Cutting a C₂₀H₁₄ hydrocarbon with four hexagons into fragments: lower bounds in the Hubbard model

The molecule is C₂₀H₁₄, with the SMILES C=C1C=CC2=C3C(=CC=C2)C=C(C2=CC=CC=C2)C=C13. Its 20 carbons, numbered in that order, have one π orbital each, and the 23 bonds are 1–2–…–10, 11–12–…–18, 19–20, 2–20, 5–10, 6–20, 7–11, 12–19 and 13–18. The Hamiltonian is H = −t Σ hᵢⱼ + U Σ nᵢ↑nᵢ↓, where hᵢⱼ = Σσ (c†ᵢσ cⱼσ + h.c.) hops along a bond. Here t = 1 and U = 4, so energies are in units of t.

We bound E₀, the lowest energy of this finite lattice model with 20 π electrons, using interacting pieces of at most six atoms.

Bounds are rounded outwards (lower ones down, upper ones up), unless marked “about”. Gaps and percentages come from the printed numbers.

From above, the best determinant found, which breaks spin symmetry with |n↑ − n↓| up to 0.88, gives −10.598 and a matrix-product state of bond dimension 300 gives E₀ ≤ −12.920, with a hopping energy of −22.1. For a lower bound, put xᵢ = nᵢ − 1 and qᵢ = xᵢ²/2. Since Σxᵢ = 0, the on-site terms equal 4Σqᵢ. If H is cut into pieces, E₀ is at least the sum of their lowest eigenvalues, each taken over all electron numbers N and spins S (Anderson's bound).

Start with the bonds. Each term is shared equally among those of the 23 pieces that contain it. Like pieces share a row.

piece | how many | N, S | energy ≥
−h₁₂ + 4q₁ + (4/3)q₂ | 1 | 2, 0 | −1.0704
−h₂₃ + (4/3)q₂ + 2q₃ | 10 | 2, 0 | −1.3334
−h₂,₂₀ + (4/3)(q₂ + q₂₀) | 5 | 2, 0 | −1.4416
−h₃₄ + 2(q₃ + q₄) | 7 | 2, 0 | −1.2361

So E₀ ≥ −1.0704 − 10×1.3334 − 5×1.4416 − 7×1.2361 = −30.2651. The pieces' ground states disagree: ⟨q₂⟩ is 0.111 in {1, 2} but 0.171 in {2, 20} (the symmetry-averaged trial state has 0.122). Moving a little of a term to the piece where it contributes the higher energy raises the sum.

The next table tunes the shares, then adds a free-electron piece that spans the whole graph (its minimum is −Σ|one-electron levels|), and then lets overlapping pieces trade terms Sᵢ·Sⱼ, xᵢxⱼ and longer hops that cancel in the sum. A piece that lies inside a larger one is dropped. A linking piece is a bond that those rings miss, with its neighbours if that makes at most six.

pieces | how many | atoms in each | equal | tuned | free piece | trades | gap/hopping energy | seconds
bonds | 23 | 2 | −30.27 | −30.16 | −22.86 | −22.86 | 45% | 2.1
stars (an atom and its neighbours) | 19 | 3–4 | −17.98 | −15.62 | −15.62 | −15.45 | 11% | 3.3
connected triples | 33 | 3 | −19.93 | −18.16 | −17.70 | −17.67 | 21% | 8.4
hexagons with linking pieces | 6 | 4–6 | −16.17 | −15.27 | −15.21 | −15.04 | 9.6% | 9.0
connected sets of four | 54 | 4 | −19.71 | −15.23 | −15.23 | −14.73 | 8.2% | 44
bonds with all their neighbours | 22 | 4–6 | −17.54 | −14.76 | −14.76 | −14.27 | 6.1% | 40

For the bonds with all their neighbours, the three steps remove 60%, 0% and 11% of the equal shares' gap. The connected sets of four end above the hexagons with linking pieces, although the latter have up to six atoms. Without the free piece, the tuned bonds do worse than simply dropping U, which gives about −27.47.

Here is a whole certificate on the hexagons with linking pieces, with the shares from the column “tuned” rounded. A piece's slack is its mean in the trial state less its bound.

piece | copies | N, S | energy ≥ | slack
−h₁₂ − 0.6h₂₃ − 0.8h₂,₂₀ + 4q₁ + 3.9q₂ + 0.1q₂₀ | 1 | 4, 1 | −1.604 | 0.210
−0.4h₂₃ − 0.2h₂,₂₀ − (h₃₄ + h₄₅) − 0.6h₅₆ − 0.3h₆,₂₀ + 0.1q₂ + 4(q₃ + q₄) + 2.1q₅ + 1.3q₆ + q₂₀ | 1 | 6, 0 | −2.366 | 0.588
−0.4(h₅₆ + h₆₇) − (h₅,₁₀ + h₇₈ + h₈₉ + h₉,₁₀) + 1.9q₅ + 0.8q₆ + 1.8q₇ + 4(q₈ + q₉ + q₁₀) | 1 | 6, 0 | −3.311 | 0.491
−0.6(h₆₇ + h₁₁,₁₂ + h₁₂,₁₉) − 0.7h₆,₂₀ − (h₇,₁₁ + h₁₉,₂₀) + 1.9q₆ + 2.2q₇ + 4.1q₁₁ + 0.9q₁₂ + 3.9q₁₉ + 2.9q₂₀ | 1 | 6, 0 | −3.078 | 0.670
−0.4(h₁₁,₁₂ + h₁₂,₁₉) − h₁₂,₁₃ − 0.6(h₁₃,₁₄ + h₁₃,₁₈) − 0.1q₁₁ + 3.1q₁₂ + 4.4q₁₃ + 0.6(q₁₄ + q₁₈) + 0.1q₁₉ | 1 | 5, 1/2 or 7, 1/2 | −1.847 | 0.320
−0.4(h₁₃,₁₄ + h₁₃,₁₈) − (h₁₄,₁₅ + h₁₅,₁₆ + h₁₆,₁₇ + h₁₇,₁₈) − 0.4q₁₃ + 3.4(q₁₄ + q₁₈) + 4(q₁₅ + q₁₆ + q₁₇) | 1 | 6, 0 | −3.079 | 0.086

So E₀ ≥ −1.604 − 2.366 − 3.311 − 3.078 − 1.847 − 3.079 = −15.285. The slacks add up to 2.365, which is this certificate's gap, and 28% of that lies in the piece on {6, 7, 11, 12, 19, 20}. The best entry in the table of all the cuts gives −14.27 ≤ E₀ ≤ −12.920.